The order of the low levels of H₆⁴⁺ (triangle with its midpoints, R = 1.25 bohr)

Two electrons move in the continuum around fixed nuclei: H(1), H(2) and H(3) form an equilateral triangle of side 2R, and H(4), H(5) and H(6) are the midpoints of the sides opposite them, in that order, where R = 1.25. In atomic units Ĥ = h₁ + h₂ + 1/r₁₂, with h = −∇²/2 − 1/r_H(1) − 1/r_H(2) − 1/r_H(3) − 1/r_H(4) − 1/r_H(5) − 1/r_H(6). Energies omit the nuclear repulsion, 9·1/1.25 + 3·1/2.165 + 3·1/2.5 ≈ 9.786. The point group is D3h, with H(1) at (1.44, 0, 0) and H(4) at (−0.72, 0, 0) and the others placed by symmetry. Levels are numbered 1¹A₁′, 2¹A₁′, … in each sector. How much of their order can be proved?

Bounds are rounded outwards (lower ones down, upper ones up). Gaps come from the printed numbers.

The states of h below −0.9 are counted by the eigenvalues above 1 of its Birman–Schwinger kernel. Expanding that in 1224 Sturmians, with a bound on the rest, shows that eigenvalue number 29 is at most 0.962, so there are only 28: 6×a₁′ + 6×e′ + 3×a₂″ + 3×e″ + a₂′. Gaussian orbitals |i⟩ approximate those, and 3×a₁′ + 2×e′ + e″ more allow for correlation. Bounds on their residuals prove h ≥ Σ eᵢ|i⟩⟨i| − 0.9(1 − P), where P projects on all 37. These are the main ones used below, with their radius about the centre of charge, their mean inverse distance from each kind of centre (which shows where they sit) and their e:

orbital | √⟨r²⟩ | ⟨1/r_H(1)⟩ | ⟨1/r_H(4)⟩ | e
1a₁′ | 1.05 | 0.71 | 1.12 | −4.343
1e′ | 1.46 | 0.75 | 0.86 | −3.195
1a₂″ | 1.66 | 0.54 | 0.69 | −2.473
2a₁′ | 2.07 | 0.61 | 0.65 | −2.227
2e′ | 1.9 | 0.64 | 0.68 | −2.090
3a₁′ | 2.4 | 0.47 | 0.49 | −1.696
1e″ | 2.3 | 0.47 | 0.51 | −1.692
3e′ | 2.9 | 0.42 | 0.48 | −1.570

Without repulsion a configuration has its bare energy, the sum of its e. A state with an electron outside P is only known to lie above −4.343 − 0.9 = −5.243, a ceiling on every bound from these orbitals. Bazley's projection restores part of the repulsion: by Cauchy–Schwarz, 1/r₁₂ is at least the operator that is (Q r₁₂ Q)⁻¹ on a set Q of configurations and 0 elsewhere, so that replacement lowers every level. Here Q holds all 1369 products, and the true Ĥ in the same space gives upper bounds (41 s). Each gap is relative to the level's distance below the one-electron ion at −4.342.

level | leading configuration (uncertified) | its bare energy | lower | upper | gap
1¹A₁′ | (1a₁′)² 97% | −4.343 − 4.343 = −8.686 | −7.853 | −7.814 | 1.1%
1³E′ | 1a₁′ 1e′ 99% | −4.343 − 3.195 = −7.538 | −6.970 | −6.960 | 0.38%
1¹E′ | 1a₁′ 1e′ 95% | −4.343 − 3.195 = −7.538 | −6.742 | −6.697 | 1.9%
1³A₂″ | 1a₁′ 1a₂″ 98% | −4.343 − 2.473 = −6.816 | −6.270 | −6.247 | 1.2%
1¹A₂″ | 1a₁′ 1a₂″ 95% | −4.343 − 2.473 = −6.816 | −6.173 | −6.118 | 3.1%
1³A₁′ | 1a₁′ 2a₁′ 97% | −4.343 − 2.227 = −6.570 | −6.075 | −6.065 | 0.58%
2¹A₁′ | 1a₁′ 2a₁′ 88% | −4.343 − 2.227 = −6.570 | −5.986 | −5.946 | 2.5%
2¹E′ | 1a₁′ 2e′ 59% | −4.343 − 2.090 = −6.433 | −5.959 | −5.948 | 0.68%
2³E′ | 1a₁′ 2e′ 97% | −4.343 − 2.090 = −6.433 | −5.909 | −5.891 | 1.2%
1³A₂′ | (1e′)² 98% | −3.195 − 3.195 = −6.390 | −5.841 | −5.830 | 0.74%
3¹A₁′ | (1e′)² 66% | −3.195 − 3.195 = −6.390 | −5.706 | −5.677 | 2.2%
3¹E′ | (1e′)² 57% | −3.195 − 3.195 = −6.390 | −5.685 | −5.634 | 3.9%
2³A₁′ | 1a₁′ 3a₁′ 96% | −4.343 − 1.696 = −6.039 | −5.599 | −5.584 | 1.2%
1³E″ | 1a₁′ 1e″ 96% | −4.343 − 1.692 = −6.035 | −5.591 | −5.574 | 1.4%
1¹E″ | 1a₁′ 1e″ 92% | −4.343 − 1.692 = −6.035 | −5.590 | −5.573 | 1.4%
4¹A₁′ | 1a₁′ 3a₁′ 67% | −4.343 − 1.696 = −6.039 | −5.567 | −5.529 | 3.2%
3³E′ | 1a₁′ 3e′ 96% | −4.343 − 1.570 = −5.913 | −5.531 | −5.522 | 0.76%
4¹E′ | 1a₁′ 3e′ 90% | −4.343 − 1.570 = −5.913 | −5.504 | −5.482 | 1.9%

The same calculation puts every other level at −5.366 or above, so exactly 5·1 + 5·2 + 4·3 + 4·6 = 51 states lie lower, counting each level's spin and spatial degeneracy. The proved order is 1¹A₁′ < 1³E′ < 1¹E′ < 1³A₂″ < 1¹A₂″ < 1³A₁′ < {2¹A₁′, 2¹E′} < 2³E′ < 1³A₂′ < {3¹A₁′, 3¹E′} < {2³A₁′, 1³E″, 1¹E″} < {4¹A₁′, 3³E′} < 4¹E′, with overlapping enclosures in braces.

Separate Temple–Lehmann bounds with correlated Gaussians narrow 1¹A₁′ to [−7.8187287, −7.8187090], 1³E′ to [−6.961711, −6.961505] and 1¹E′ to [−6.703961, −6.703530].

Where one configuration makes up at least half of both a triplet and a singlet of the same symmetry, the best of these enclosures test Hund's rule. The means are those of the pure configuration in each spin:

configuration | levels | ⟨r₁₂⟩ | ⟨1/r₁₂⟩ | singlet − triplet | lower level
1a₁′ 1e′ | 1³E′, 1¹E′ | 1.92, 1.41 | 0.596, 0.925 | [0.257544, 0.258181] | triplet
1a₁′ 1a₂″ | 1³A₂″, 1¹A₂″ | 1.96, 1.69 | 0.590, 0.760 | [0.074, 0.152] | triplet
1a₁′ 2a₁′ | 1³A₁′, 2¹A₁′ | 2.19, 2.09 | 0.528, 0.696 | [0.079, 0.129] | triplet
1a₁′ 2e′ | 2³E′, 2¹E′ | 2.06, 2.00 | 0.565, 0.661 | [−0.068, −0.039] | singlet
1a₁′ 3a₁′ | 2³A₁′, 4¹A₁′ | 2.43, 2.41 | 0.476, 0.507 | [0.017, 0.070] | triplet
1a₁′ 1e″ | 1³E″, 1¹E″ | 2.39, 2.37 | 0.486, 0.520 | [−0.016, 0.018] | undecided
1a₁′ 3e′ | 3³E′, 4¹E′ | 2.90, 2.88 | 0.413, 0.470 | [0.018, 0.049] | triplet